Zero-point energy of ³⁵Cl¹⁹F from local energies

The ¹Σ⁺ state of ³⁵Cl¹⁹F, not rotating, is modelled in cm⁻¹ on the whole line by

H = −5.478 d²/dx² + V, V = 27320y² + 600y³ + 600y⁴, y = 1 − e⁻ˣ < 1.

Here x = 2(r − 1.638) for a bond length r in Å, and the reduced mass 12.31 u gives the kinetic coefficient K = 5.478. V was fitted to CCSD(T)/def2-TZVPP energies from 1.44 to 1.98 Å (rms error 7 cm⁻¹ about its unrounded minimum) and made to keep a single well outside that range; the rounded numbers define H.

Enclose the lowest eigenvalue E₀, and test the spectroscopic formulas for ³⁵Cl¹⁹F against it. All claims are about this model, not about experiment.

Bounds, including any figure marked "at least", are rounded outwards (lower ones down, upper ones up). Slacks and percentages come from the printed numbers.

Expanding, V = 27320(x² − 0.978x³ + 0.5724x⁴ + …). Perturbation theory then gives levels Y₀₀ + ωₑ(v + ½) − ωₑxₑ(v + ½)², with ωₑ = 2√(5.478·27320) = 773.715607, ωₑxₑ = 5.122032 and Dunham's constant Y₀₀ = 0.029499.

A Morse curve D(y − η)² has levels (2v + 1)√(KD)(1 − η) − K(v + ½)². With D = 27182 and η = −0.00012, V minus that curve is about −0.0003914 − 6.524y + 138y² + 600y³ + 600y⁴, which is at least −0.08 (lowest at y = 0.021). So

E₀ ≥ √(5.478·27182)·1.00012 − 5.478/4 − 0.08 ≥ 384.4.

For A = d/dx + W(y), H = K A†A + U with U = V − KW² + K(1 − y)dW/dy, so E₀ ≥ min U. A linear W repeats the Morse comparison. A term wy² in W would cancel the 600y³ at w ≈ 0.775, and keeps U bounded below for |w| < √(600/5.478) = 10.5. Take

W = −0.48903 + 70.626y + 0.774y²,
U ≈ 385.5792 − 0.008406y − 8.772y² + 1.095y³ + 596.7y⁴.

U has minima 385.5470 at y = −0.086 and 385.5469 at y = 0.085, so E₀ ≥ 385.546. That removes 95% of the Morse bound's slack. It is still 0.060 under the best upper bound below, 385.606382. In an uncertified grid solution the discarded K⟨A†A⟩ accounts for 2.5×10⁻⁵ cm⁻¹, and the rest is the mean of U above the bound.

From above, take φ = exp(−70.12x − 70.6e⁻ˣ). Integrating by parts, 141.2⟨yⁿ⁺¹⟩ = (0.96 − n)⟨yⁿ⟩ + n⟨yⁿ⁻¹⟩, so ⟨y⟩ = 0.006799, ⟨y²⟩ = 0.00708022695, ⟨y³⟩ = 4.4152×10⁻⁵ and ⟨y⁴⟩ = 0.00014979. The kinetic energy is 5.478·70.12/2, and

E₀ ≤ ⟨H⟩ ≈ 192.058680 + 193.431800 + 0.026491 + 0.089875, at most 385.60685.

The local energy Hφ/φ ≈ 385.48 − 15.47y + 15.68y² + 600y³ + 600y⁴ has variance σ² = 0.84613. Also V ≥ 27200(y + 0.0003)² − 1, which puts E₁ above 1145. Temple's inequality, E₀ ≥ ⟨H⟩ − σ²/(E₁ − ⟨H⟩), then lowers ⟨H⟩ by 0.84613/(1145 − 385.60685) ≈ 0.001114, to E₀ ≥ 385.60573.

Now multiply φ by a polynomial F(y). Any positive ψ gives Barta's bound E₀ ≥ min Hψ/ψ, which is the factorization with W = −ψ′/ψ; a linear program chooses F for it. Temple's bound uses the F of lowest energy (Ritz's). Each slack is the distance below 385.606382, relative to the anharmonic shift |E₀ − ωₑ/2| = 1.25.

degree ≤ | Barta | slack | Temple | slack | Ritz (upper) | time
0 | 342.0 | 3490% | 385.60573 | 0.052% | 385.60685 | 200 ms
2 | 384.78 | 66% | 385.60571 | 0.054% | 385.60673 | 400 ms
4 | 385.48 | 10% | 385.606378 | 0.00032% | 385.606383 | 500 ms
6 | 385.6042 | 0.17% | 385.606381 | 8.0×10⁻⁵% | 385.606382 | 800 ms
8 | 385.60626 | 0.0098% | 385.606381 | 8.0×10⁻⁵% | 385.606382 | 1.2 s

Barta's certificate for degree ≤ 6 is F = 1 + 0.0091806y − 0.010735y² − 0.26226y³ − 0.3936y⁴ − 0.297y⁵. Its local energy dips to 385.60429 at y = −0.163, 385.60425 at y = −0.009 and 385.60423 at y = 0.129, while φ has an rms width of 0.084 in y. Sturm's theorem shows that neither F nor (H − 385.6042)(Fφ)/φ has a root with y ≤ 1.

Barta's bound passes Temple's for φ alone at degree 8. For ³⁵Cl¹⁹F the best enclosure is 385.606381 ≤ E₀ ≤ 385.606382 cm⁻¹. Hence ωₑ/2 = 386.86 is too high by at least 1.2, ωₑ/2 − ωₑxₑ/4 = 385.5773 is too low by at least 0.029 and ωₑ/2 − ωₑxₑ/4 + Y₀₀ = 385.606795 is too high by at least 0.00041.

Gaps and ratios use the printed bounds unless stated. Intermediate decimals and uncertified values are each rounded from full precision, but the tested formulas use the printed constants. The final lower bound is the table's at degree 6, and the worked certificates are lower rungs.